Is the ground state in a magnetic field rotationally symmetric?

(a) A particle in the plane has H = −∇² − BL + B²r²/4 + v, with L its angular momentum, B = 4 and v = r²/4 + 1/r⁴. Let E(m) be its lowest energy with L = m. Without a field the ground state has m = 0. Prove or refute that it still has.
(b) As in (a), with B = 6.
(c) As in (a), with B = 10.

Bounds are rounded outwards (lower ones down, upper ones up). Differences and percentages come from the rounded numbers as printed.

(a) For ψ = rᵐe^(imθ)f(r) with m ≥ 0, f is a radial function in 2m + 2 dimensions with V = v + B²r²/4 − mB, and E(−m) = E(m) + 2mB.

For m = 5, V = 17r²/4 − 20 + 1/r⁴. Take f = φ = e^(−r²), so that f′/φ = −2r. Averaging over the normalized φ², ⟨rⁿ⁺²⟩/⟨rⁿ⟩ = (n + 12)/4, so ⟨1/r⁴⟩ = 1/5 and ⟨r²⟩ = 3. Then
  kinetic = ⟨4r²⟩ = 12
  potential = ⟨17r²/4 − 20 + 1/r⁴⟩ = 51/4 − 20 + 1/5 = −141/20
and E(5) ≤ 12 − 141/20 = 99/20 = 4.95.

For m = 0, V = 17r²/4 + 1/r⁴. For real W(r), integrating ‖ψ′ + Wψ‖² by parts gives H = A†A + U, with A = d/dr + W and U = V + div W − W², where div W = W′ + W/r (it is enough to treat ψ that vanish near r = 0). As A†A ≥ 0, E(0) ≥ inf U, and a number lies under U if the difference can be written with no negative term. With W = ar, U = (17/4 − a²)r² + 2a + 1/r⁴, and inf U is largest near a = 1.14. For W = r,
  div W = 2 and W² = r²
  U = 13r²/4 + 2 + 1/r⁴
  r⁴(U − 6) = 13r⁶/4 − 4r⁴ + 1 = (r² − 5/6)²(13r²/4 + 17/12) + 5r²/48 + 7/432 ≥ 0
so E(0) ≥ 6.

So the claim is false. Uncertified, the levels for m = 0 to 5 are 10.021, 7.014, 5.615, 5.097, 4.949 and 4.945. The proved E(0) − E(5) ≥ 6 − 4.95 = 1.05 is 21% of the numerical difference.

(b) For m = 5, V = 37r²/4 − 30 + 1/r⁴. Take f = φ = e^(−3r²/2), so that f′/φ = −3r. Averaging over the normalized φ², ⟨rⁿ⁺²⟩/⟨rⁿ⟩ = (n + 12)/6, so ⟨1/r⁴⟩ = 9/20 and ⟨r²⟩ = 2. Then
  kinetic = ⟨9r²⟩ = 18
  potential = ⟨37r²/4 − 30 + 1/r⁴⟩ = 37/2 − 30 + 9/20 = −221/20
and E(5) ≤ 18 − 221/20 = 139/20 = 6.95.

For m = 0, V = 37r²/4 + 1/r⁴. With W = ar, U = (37/4 − a²)r² + 2a + 1/r⁴, and inf U is largest near a = 1.52. For W = r,
  div W = 2 and W² = r²
  U = 33r²/4 + 2 + 1/r⁴
  r⁴(U − 77/8) = 33r⁶/4 − 61r⁴/8 + 1 = (r² − 2/3)²(33r²/4 + 1/4) + (25/8)(r² − 8/15)² ≥ 0
so E(0) ≥ 77/8 > 9.62.

So the claim is false. Uncertified, the levels for m = 0 to 5 are 15.796, 11.123, 8.677, 7.580, 7.123 and 6.941. The proved E(0) − E(5) ≥ 9.62 − 6.95 = 2.67 is 30% of the numerical difference.

(c) For m = 5, V = 101r²/4 − 50 + 1/r⁴. Take f = φ = e^(−5r²/2), so that f′/φ = −5r. Averaging over the normalized φ², ⟨rⁿ⁺²⟩/⟨rⁿ⟩ = (n + 12)/10, so ⟨1/r⁴⟩ = 5/4 and ⟨r²⟩ = 6/5. Then
  kinetic = ⟨25r²⟩ = 30
  potential = ⟨101r²/4 − 50 + 1/r⁴⟩ = 303/10 − 50 + 5/4 = −369/20
and E(5) ≤ 30 − 369/20 = 231/20 = 11.55.

For m = 0, V = 101r²/4 + 1/r⁴. With W = ar, U = (101/4 − a²)r² + 2a + 1/r⁴, and inf U is largest near a = 2.17. For W = 2r,
  div W = 4 and W² = 4r²
  U = 85r²/4 + 4 + 1/r⁴
  r⁴(U − 67/4) = 85r⁶/4 − 51r⁴/4 + 1 = (r² − 2/5)²(85r²/4 + 17/4) + 8/25 ≥ 0
so E(0) ≥ 67/4 = 16.75.

So the claim is false. Uncertified, the levels for m = 0 to 5 are 28.604, 20.524, 15.794, 13.327, 12.102 and 11.486. The proved E(0) − E(5) ≥ 16.75 − 11.55 = 5.2 is 30% of the numerical difference.